Thermal correlation of the spin-½ XYZ model on the chain with second neighbours at T = 12

The infinite chain with second neighbours has a site at each integer. Sites that differ by 1 share a bond of type 1, and those that differ by 2 share a bond of type 2. Each site has Pauli matrices X, Y, Z, and H is the sum of XᵢXⱼ + 2 YᵢYⱼ + 3 ZᵢZⱼ over bonds of type 1 and (1/2) XᵢXⱼ + YᵢYⱼ + (3/2) ZᵢZⱼ over bonds of type 2. Bound ⟨Z₁Z₂⟩, where spin 1 is on the site at 0 and spin 2 is on the site at 1, in any equilibrium state at temperature T = 12 that has all of H's symmetries.

Bounds are rounded outwards (lower ones down, upper ones up), unless marked "about". Gaps come from the printed numbers.

In equilibrium no local operator a can lower the free energy, which gives the energy–entropy balance ⟨a†[H,a]⟩/T ≥ ⟨a†a⟩ ln(⟨a†a⟩/⟨aa†⟩). The right side is convex, and so at least its tangent (1 + t)⟨a†a⟩ − c⟨aa†⟩ whenever c ≥ eᵗ.

Let spins 3, 4, 5 and 6 be those at positions −1, 2, −2 and 3. Then [H, X₁] = −4iZ₁Y₂ − 4iZ₁Y₃ + 6iY₁Z₂ + 6iY₁Z₃ − 2iZ₁Y₄ − 2iZ₁Y₅ + 3iY₁Z₄ + 3iY₁Z₅ and [H, Z₁] = −2iY₁X₂ − 2iY₁X₃ + 4iX₁Y₂ + 4iX₁Y₃ − iY₁X₄ − iY₁X₅ + 2iX₁Y₄ + 2iX₁Y₅, and so on. Symmetry, with complex conjugation, reduces the averages needed below to m₁ = ⟨Z₁Z₂⟩, m₂ = ⟨X₁X₂⟩, m₃ = ⟨Y₁Y₂⟩, m₄ = ⟨Y₂Y₅⟩, m₅ = ⟨Z₂Z₅⟩, m₆ = ⟨X₂X₅⟩, m₇ = ⟨Y₂Y₃⟩, m₈ = ⟨X₂X₃⟩ and m₉ = ⟨Z₂Z₃⟩. Each inequality is scaled to whole numbers.

For a lower bound:
a = X₂ − X₁ − iY₁Z₂ + iZ₁Y₂ has ⟨a†a⟩ = 4 − 4m₁ − 4m₂ − 4m₃, ⟨aa†⟩ = 4 + 4m₁ − 4m₂ + 4m₃ and ⟨a†[H,a]⟩ = 40 − 52m₁ − 44m₂ − 48m₃ + 8m₄ + 12m₅ + 4m₆, and with t = 1, c = 11/4 gives 19 + 44m₁ − 20m₂ + 45m₃ + 2m₄ + 3m₅ + m₆ ≥ 0.
a = −iY₂ + X₁Z₂ + iY₁ − Z₁X₂ has ⟨a†a⟩ = 4 − 4m₁ − 4m₂ − 4m₃, ⟨aa†⟩ = 4 + 4m₁ + 4m₂ − 4m₃ and ⟨a†[H,a]⟩ = 32 − 44m₁ − 36m₂ − 40m₃ + 8m₄ + 12m₅ + 4m₆, and with t = 1, c = 11/4 gives 17 + 46m₁ + 48m₂ − 19m₃ + 2m₄ + 3m₅ + m₆ ≥ 0.
a = −iY₂ − X₁Z₂ − iY₁ − Z₁X₂ has ⟨a†a⟩ = 4 − 4m₁ + 4m₂ + 4m₃, ⟨aa†⟩ = 4 + 4m₁ − 4m₂ + 4m₃ and ⟨a†[H,a]⟩ = 16 − 28m₁ + 4m₂ − 8m₃ − 8m₄ + 12m₅ − 4m₆ − 32m₇ − 16m₈, and with t = 1, c = 11/4 gives 13 + 50m₁ − 56m₂ + 7m₃ − 2m₄ + 3m₅ − m₆ − 8m₇ − 4m₈ ≥ 0.
Added with weights 5, 16, 12, these make 523 + 1556m₁ − 4m₂ + 5m₃ + 18m₄ + 99m₅ + 9m₆ − 96m₇ − 48m₈ ≥ 0. As no m exceeds 1 in size, m₁ ≥ −401/778, about −0.515.

For an upper bound:
a = X₂ − X₁ + iY₁Z₂ − iZ₁Y₂ has ⟨a†a⟩ = 4 + 4m₁ − 4m₂ + 4m₃, ⟨aa†⟩ = 4 − 4m₁ − 4m₂ − 4m₃ and ⟨a†[H,a]⟩ = −40 − 76m₁ + 36m₂ − 64m₃ − 8m₄ − 12m₅ + 4m₆ − 32m₇ − 48m₉, and with t = 1/8, c = 17/15 gives −99 − 461m₁ + 89m₂ − 431m₃ − 20m₄ − 30m₅ + 10m₆ − 80m₇ − 120m₉ ≥ 0.
a = −iY₂ − X₁Z₂ + iY₁ + Z₁X₂ has ⟨a†a⟩ = 4 + 4m₁ + 4m₂ − 4m₃, ⟨aa†⟩ = 4 − 4m₁ − 4m₂ − 4m₃ and ⟨a†[H,a]⟩ = −32 − 68m₁ − 44m₂ + 24m₃ + 8m₄ − 12m₅ − 4m₆ − 16m₈ − 48m₉, and with t = 1/8, c = 17/15 gives −79 − 441m₁ − 381m₂ + 59m₃ + 20m₄ − 30m₅ − 10m₆ − 40m₈ − 120m₉ ≥ 0.
a = Z₂ − iX₁Y₂ + iY₁X₂ − Z₁ has ⟨a†a⟩ = 4 − 4m₁ − 4m₂ − 4m₃, ⟨aa†⟩ = 4 − 4m₁ + 4m₂ + 4m₃ and ⟨a†[H,a]⟩ = 24 − 36m₁ − 28m₂ − 32m₃ + 8m₄ + 12m₅ + 4m₆, and with t = 1/2, c = 5/3 gives 8 − 11m₁ + 31m₂ + 30m₃ + 2m₄ + 3m₅ + m₆ ≥ 0.
The positive operator (1 + Z₂Z₃)(1 − Z₁Z₃) gives 1 − 2m₁ + m₉ ≥ 0.
Added with weights 4, 5, 48, 1051, these make 644 − 6679m₁ − 61m₂ + 11m₃ + 116m₄ − 126m₅ + 38m₆ − 320m₇ − 200m₈ − 29m₉ ≥ 0. As no m exceeds 1 in size, m₁ ≤ 1545/6679, about 0.231.

Imposing this for every a on k connected sites, at 12 equally spaced t up to ±1.1, with stationarity and positive density matrices on k + 1 sites, is a semidefinite program. Gaps are relative to the size of a 14-site cluster's uncertified −0.20.
k | shapes of k sites | unknown averages | m₁ ≥ | m₁ ≤ | gap | time
1 | 1 | 6 | −1.000 | 0.777 | 889% | 0.1 s
2 | 2 | 12 | −0.395 | −0.020 | 188% | 0.3 s
3 | 3 | 120 | −0.277 | −0.119 | 79% | 5 s

At k = 3, the range is [−0.896, 0.994] without the balance inequalities, [−0.554, −0.116] with only the negative t, [−0.277, −0.111] with only the positive t, and [−0.285, −0.114] with four t up to ±0.9. Leaving out stationarity changes neither end by as much as 0.001. At other temperatures, with the t spaced to suit, it is [−0.067, −0.052] at T = 48, [−0.138, −0.088] at T = 24, [−0.481, −0.100] at T = 6 and [−0.671, −0.066] at T = 3.